A strict-correlation bound on the ground state of four electrons hopping on 12 sites of a triangular lattice

A finite lattice model has four spin-polarized electrons, at most one per site. Along two unit vectors at 60°, the sites are A (3,0), B (0,1), C (1,1), D (2,1), E (3,1), F (0,2), G (1,2), H (2,2), J (3,2), K (1,3), L (2,3), M (2,4):

       A
  B C D E
   F G H J
      K L
         M

The Coulomb pair energy 120/r is rounded to w = 120, 69, 60, 45, 40, 35, 33, 28 at squared distances r² = 1, 3, 4, 7, 9, 12, 13, 19. With n_i counting the particles on site i, the Hamiltonian is Ĥ = T + W, where W is the total repulsion and T hops with amplitude −t = −5 along the bonds AD, AE, BC, BF, CD, CF, CG, DE, DG, DH, EH, EJ, FG, GH, GK, HJ, HK, HL, JL, KL, LM. E₀ is its lowest eigenvalue.

Bounds are rounded outwards (lower ones down, upper ones up). Gaps come from the printed numbers.

The pair energies are
   B   C   D   E   F   G   H   J   K   L   M
A 45  69 120 120  45  60  69  60  45  45  33
B    120  60  40 120  69  45  33  45  35  28
C        120  60 120 120  69  45  60  45  33
D            120  69 120 120  69  69  60  40
E                 45  69 120 120  60  69  45
F                    120  60  40  69  45  35
G                        120  60 120  69  45
H                            120 120 120  60
J                                 69 120  69
K                                    120  69
L                                        120

Upper bounds. Without hopping, the best configuration (list of occupied sites) is ABKM, with repulsion 45 + 45 + 33 + 45 + 28 + 69 = 265, so E₀ ≤ 265. A trial vector from diagonalizing 495 states gives E₀ ≤ 255.57, with ⟨n⟩ = A 0.95, B 0.94, C 0.02, D 0.02, E 0.04, F 0.04, G 0.09, H 0.16, J 0.15, K 0.57, L 0.03, M 0.99. Gaps are relative to the 9.43 that hopping gains.

Lower bounds. For any potential u, Ĥ = (T + Σ u_i n_i) + (W − Σ u_i n_i). The first part describes free fermions, and is at least the sum of its lowest filled levels, which are rounded down here. The second is classical, and is at least its minimum over the 495 configurations.
1. Take u = 0. The filled levels sum to −20.37 − 12.41 − 8.64 − 3.96 = −45.38. The classical minimum is 265, at ABKM. So E₀ ≥ 219.62 (gap 381%).
2. Take the mean field of the trial occupations, Σ_{j≠i} w_ij ⟨n_j⟩, rounded and shifted: u = (12, 0, 159, 175, 155, 137, 151, 153, 107, 79, 187, 3). The filled levels sum to −0.36 + 2.86 + 11.65 + 77.98 = 92.13. The classical minimum is 384 − 638 = −254, at CEFL. So E₀ ≥ −161.87 (gap 4427%).
3. Maximize over u, which is Kohn–Sham theory with the strictly correlated functional, and round: u = (4, 1, 43, 36, 22, 16, 20, 22, 9, 7, 45, 0). The filled levels sum to −2.43 − 1.16 − 0.13 + 2.63 = −1.09. The classical minimum is 323 − 70 = 253, at ABGL (tied with ABHM, ABKM, ACJM, ACLM, AFJM, BDJM and BEGM). So E₀ ≥ 251.91 (gap 39%).

Before u is rounded, mixtures of the free ground states and of the classical minima share one density, A 0.84, B 0.85, C 0.03, D 0.05, E 0.12, F 0.12, G 0.13, H 0.18, J 0.17, K 0.50, L 0.04, M 0.99 (uncertified; rounding makes them total 4.02). The determinant of the filled levels is itself a trial state, with energy at most 262.1. The gap of 3.66 has two sources: the trial vector lies 1.87 above step 3's sum of levels and 1.79 above its classical minimum. Eight of the vector's likeliest configurations are
configuration | repulsion W | Σu | W − Σu above its minimum | probability
ABKM | 45 + 45 + 33 + 45 + 28 + 69 = 265 | 12 | 0 | 0.503
ABHM | 45 + 69 + 33 + 45 + 28 + 60 = 280 | 27 | 0 | 0.146
ABJM | 45 + 60 + 33 + 33 + 28 + 69 = 268 | 14 | 1 | 0.127
ABGM | 45 + 60 + 33 + 69 + 28 + 45 = 280 | 25 | 2 | 0.080
BEKM | 40 + 45 + 28 + 60 + 45 + 69 = 287 | 30 | 4 | 0.027
ABLM | 45 + 45 + 33 + 35 + 28 + 120 = 306 | 50 | 3 | 0.024
AFKM | 45 + 45 + 33 + 69 + 35 + 69 = 296 | 27 | 16 | 0.016
AFJM | 45 + 60 + 33 + 40 + 35 + 69 = 282 | 29 | 0 | 0.013

Changing the hopping, with u optimized anew and each gap relative to that hopping's gain:
t | E₀ ≥, with u = 0 | E₀ ≥, best u | E₀ ≤ | gap
2 | 246.8 | 263.243 | 263.657 | 31%
5 | 219.6 | 251.91 | 255.57 | 39%
8 | 192.4 | 234.53 | 242.12 | 33%
20 | 83.5 | 144.72 | 166.03 | 22%
80 | −460.8 | −371.62 | −328.56 | 7.3%
200 | −1549.4 | −1449.12 | −1399.52 | 3.0%